Quenched free energy of a disordered Ising chain in a field

Ising spins ± sit on an infinite chain. A step adds a spin, with weight x if it equals the last one, times u if it is + or v if it is −. Steps are independently of type A with x = 2 or B with x = 6, equally likely, and u = 1 and v = 2 throughout. Bound γ = lim ⟨ln Z⟩/N = −βf per step.

Bounds are rounded outwards (lower ones down, upper ones up), as are the least and greatest ratios below. Gaps come from the printed numbers.

The state is the last spin, + or −. From the old state (row) to the new (column), the transfer matrices are A = [2 2; 1 4] and B = [6 2; 1 12].

By Jensen, averaging Z itself bounds γ from above: (1/2)A + (1/2)B = [4 2; 1 8] has the characteristic polynomial λ² − 12λ + 30 and top eigenvalue 6 + √6 ≈ 8.4495, so γ ≤ 2.1342. Multiplying each type's matrix by some c > 0 only adds ⟨ln c⟩ to γ, but can improve this annealed bound (Morita). Annealing shifts the types' frequencies to 0.274 and 0.726, and c = (5, 2) counters that. It gives [22 14; 7 44]/2, with eigenvalue (33 + √219)/2 ≈ 23.8993, and subtracting (1/2) ln 5 + (1/2) ln 2 leaves γ ≤ 2.0226. Such weights on runs of 2, 3 and 4 steps give 2.0223618, 2.0223588 and 2.0223584. From below, ln Z is convex in the entries' logarithms, so each entry may be replaced by its geometric mean: [3.4641 2; 1 6.9282] has eigenvalue 7.4322, and γ ≥ 2.0058.

End the product of matrices with the column e = (2, 3), which doesn't change γ. A step M after the k steps W multiplies Z by a weighted mean of the ratios of WMe's components to We's, whatever came earlier. So the mean logarithms of the least and greatest ratio bound γ.
k = 0: Ae = (10, 14): 14/3 to 5; Be = (18, 38): 9 to 38/3. So (1/2) ln(14/3) + (1/2) ln 9 ≤ γ ≤ (1/2) ln 5 + (1/2) ln(38/3), or 1.868 ≤ γ ≤ 2.075.
k = 1: AAe = (48, 66): 33/7 to 24/5; ABe = (112, 170): 56/5 to 85/7; BAe = (88, 178): 89/19 to 44/9; BBe = (184, 474): 92/9 to 237/19. So (1/4) ln(33/7) + (1/4) ln(56/5) + (1/4) ln(89/19) + (1/4) ln(92/9) ≤ γ ≤ (1/4) ln(24/5) + (1/4) ln(85/7) + (1/4) ln(44/9) + (1/4) ln(237/19), or 1.958 ≤ γ ≤ 2.044.
k = 2: AAAe = (228, 312): 52/11 to 19/4; AABe = (564, 792): 47/4 to 12; ABAe = (532, 800): 80/17 to 19/4; ABBe = (1316, 2080): 47/4 to 208/17; BAAe = (420, 840): 420/89 to 105/22; BABe = (1012, 2152): 23/2 to 1076/89; BBAe = (884, 2224): 4.691 to 221/46; BBBe = (2052, 5872): 513/46 to 12.389. The unrounded ratios give 1.997 ≤ γ ≤ 2.031.
k = 3: AAAAe = (1080, 1476): 123/26 to 90/19; AAABe = (2712, 3732): 226/19 to 311/26; AABAe = (2664, 3732): 311/66 to 222/47; AABBe = (6792, 9636): 566/47 to 73/6; ABAAe = (2520, 3780): 189/40 to 90/19; ABABe = (6328, 9620): 226/19 to 481/40; ABBAe = (6216, 9780): 489/104 to 222/47; ABBBe = (15848, 25540): 566/47 to 12.279; BAAAe = (1992, 3972): 331/70 to 166/35; BAABe = (4968, 10068): 414/35 to 839/70; BABAe = (4792, 10132): 4.708 to 4.736; BABBe = (12056, 26276): 274/23 to 12.211; BBAAe = (4200, 10500): 4.721 to 4.752; BBABe = (10376, 26836): 11.737 to 12.067; BBBAe = (9752, 27572): 4.695 to 4.753; BBBBe = (24056, 72516): 11.723 to 12.350. The unrounded ratios give 2.013 ≤ γ ≤ 2.026.

Gaps are relative to the plain annealed bound's excess over the last row's midpoint, 0.112.
k | sequences | γ ≥ | γ ≤ | gap | time
3 | 16 | 2.013 | 2.026 | 12% | <0.01 s
4 | 32 | 2.0188 | 2.0236 | 4.3% | <0.01 s
5 | 64 | 2.0210 | 2.0229 | 1.7% | <0.01 s
6 | 128 | 2.02187 | 2.02253 | 0.59% | <0.01 s
7 | 256 | 2.02217 | 2.02243 | 0.23% | <0.01 s
8 | 512 | 2.022290 | 2.022382 | 0.082% | <0.01 s
10 | 2,048 | 2.022348 | 2.022362 | 0.013% | 0.01 s
12 | 8,192 | 2.0223569 | 2.0223588 | 0.0017% | 0.06 s
14 | 32,768 | 2.02235809 | 2.02235834 | 0.00022% | 0.2 s

The periodic chain AB = [14 28; 10 50] grows at 2.0178 per step, below γ. Long pure stretches, with eigenvalues 3 + √3 and 9 + √11, give 2.0327, above γ.